The Neumann gap of a polyomino of 24 squares

· · A B · C
D E F G H I
J K L M N O
P Q R S · ·
T U · V · ·
W X · · · ·

With ∂ψ/∂n = 0 on the boundary of these 24 unit squares, the continuum −∇² has λ₁ = 0. Bound λ₂. Where is its eigenfunction steepest?

Bounds are rounded outwards (lower ones down, upper ones up). Widths come from the printed bounds.

Let m be the mean of ψ on a square. Over adjacent pairs, Σ(m − m′)² ≤ ∫|∇ψ|², and the variance within the squares is at most ∫|∇ψ|²/π². Adding the variances between and within them gives 1/λ₂ ≤ 1/a + 1/π², where a is the gap of the squares' graph Laplacian.

Dropping BG, DJ, EK, GM, HN, IO, PQ, QR, RS, TU and WX leaves a tree. Join every pair of squares by its path. By Cauchy–Schwarz, 24/a is at most the largest total length of the paths through one link.

link | smaller side | sizes | each side's summed distances to it | total length
FL | ABCDEFGHI | 9, 15 | 16, 36 | 9×15 + 15×16 + 9×36 = 699
KL | JKPQTUWX | 8, 16 | 16, 37 | 8×16 + 16×16 + 8×37 = 680
LM | MNOSV | 5, 19 | 6, 50 | 5×19 + 19×6 + 5×50 = 459
JK | JPTW | 4, 20 | 6, 59 | 4×20 + 20×6 + 4×59 = 436
FG | CGHI | 4, 20 | 6, 57 | 4×20 + 20×6 + 4×57 = 428
JP | PTW | 3, 21 | 3, 79 | 3×21 + 21×3 + 3×79 = 363
GH | CHI | 3, 21 | 3, 77 | 3×21 + 21×3 + 3×77 = 357
KQ | QUX | 3, 21 | 3, 63 | 3×21 + 21×3 + 3×63 = 315
PT | TW | 2, 22 | 1, 100 | 2×22 + 22×1 + 2×100 = 266
HI | CI | 2, 22 | 1, 98 | 2×22 + 22×1 + 2×98 = 262
QU | UX | 2, 22 | 1, 84 | 2×22 + 22×1 + 2×84 = 234
MN | NO | 2, 22 | 1, 72 | 2×22 + 22×1 + 2×72 = 210
MS | SV | 2, 22 | 1, 72 | 2×22 + 22×1 + 2×72 = 210
AF | AB | 2, 22 | 1, 64 | 2×22 + 22×1 + 2×64 = 194
EF | DE | 2, 22 | 1, 64 | 2×22 + 22×1 + 2×64 = 194
TW | W | 1, 23 | 0, 122 | 23 + 122 = 145
CI | C | 1, 23 | 0, 120 | 23 + 120 = 143
UX | X | 1, 23 | 0, 106 | 23 + 106 = 129
NO | O | 1, 23 | 0, 94 | 23 + 94 = 117
SV | V | 1, 23 | 0, 94 | 23 + 94 = 117
AB | B | 1, 23 | 0, 86 | 23 + 86 = 109
DE | D | 1, 23 | 0, 86 | 23 + 86 = 109
LR | R | 1, 23 | 0, 60 | 23 + 60 = 83

So a ≥ 8/233 and λ₂ ≥ 0.0342. The full Laplacian has the diagonal (2, 2, 1, 2, 3, 4, 4, 3, 3, 3, 4, 4, 4, 3, 2, 3, 4, 3, 3, 3, 3, 1, 2, 2). With 0.156 taken off it, the pivots are 1.84, 1.30, 0.844, 1.84, 2.30, 2.64, 2.32, 2.41, 1.24, 2.14, 2.53, 2.63, 2.58, 1.59, −0.293, 2.31, 2.95, 2.50, 3.13, 2.31, 1.85, 0.522, 1.27, 0.0055. Only O's is negative, so a > 0.156 and λ₂ ≥ 0.153. From above, try a bilinear ψ with these corner values:

  ·   ·   5   6   7  20  20
 −6  −4   2   6  10  17  19
 −7  −5  −1   4  10  15  17
−10  −9  −4   1   7  14  17
−14 −13  −9   1   2   ·   ·
−18 −17 −17   2   2   ·   ·
−19 −19 −19   ·   ·   ·   ·

Summed from A to X, ∫|∇ψ|² = (60 + 60 + 34 + 30 + 178 + 160 + 160 + 226 + 48 + 88 + 196 + 204 + 270 + 244 + 40 + 102 + 244 + 400 + 136 + 102 + 256 + 4 + 16 + 24)/6 = 547, ∫ψ² = (840 + 1920 + 13012 + 1104 + 232 + 352 + 2104 + 6196 + 10428 + 2206 + 910 + 102 + 1224 + 4882 + 8950 + 4812 + 2878 + 466 + 334 + 8700 + 7180 + 112 + 11998 + 11676)/36 = 5701/2 and ∫ψ = −1/4. Without its mean, ψ gives λ₂ ≤ 0.192. On triangles of diameter h, Crouzeix–Raviart elements with Liu's correction, and conforming linear ones, give these lower and upper bounds:

h | edges | lower | upper | width/upper | time
1 | 158 | 0.165 | 0.193 | 15% | 20 ms
1/2 | 604 | 0.172 | 0.183 | 6.0% | 40 ms
1/4 | 2360 | 0.1753 | 0.1794 | 2.3% | 80 ms
1/8 | 9328 | 0.1765 | 0.1782 | 0.95% | 0.7 s (also bounding λ₃ to λ₆)

As the last mesh also gives λ₃ ≥ 0.410, the level is simple. An accurate trial state spends these percentages of its kinetic energy in each square, uncertified:

 ·  ·  2  1  ·  1
 1  5  6  5  7  2
 3  5  7  8  7  1
 4  9 10  4  ·  ·
 3  7  · <1  ·  ·
 1  1  ·  ·  ·  ·

M, Q and R take 27% of it, on 13% of the area.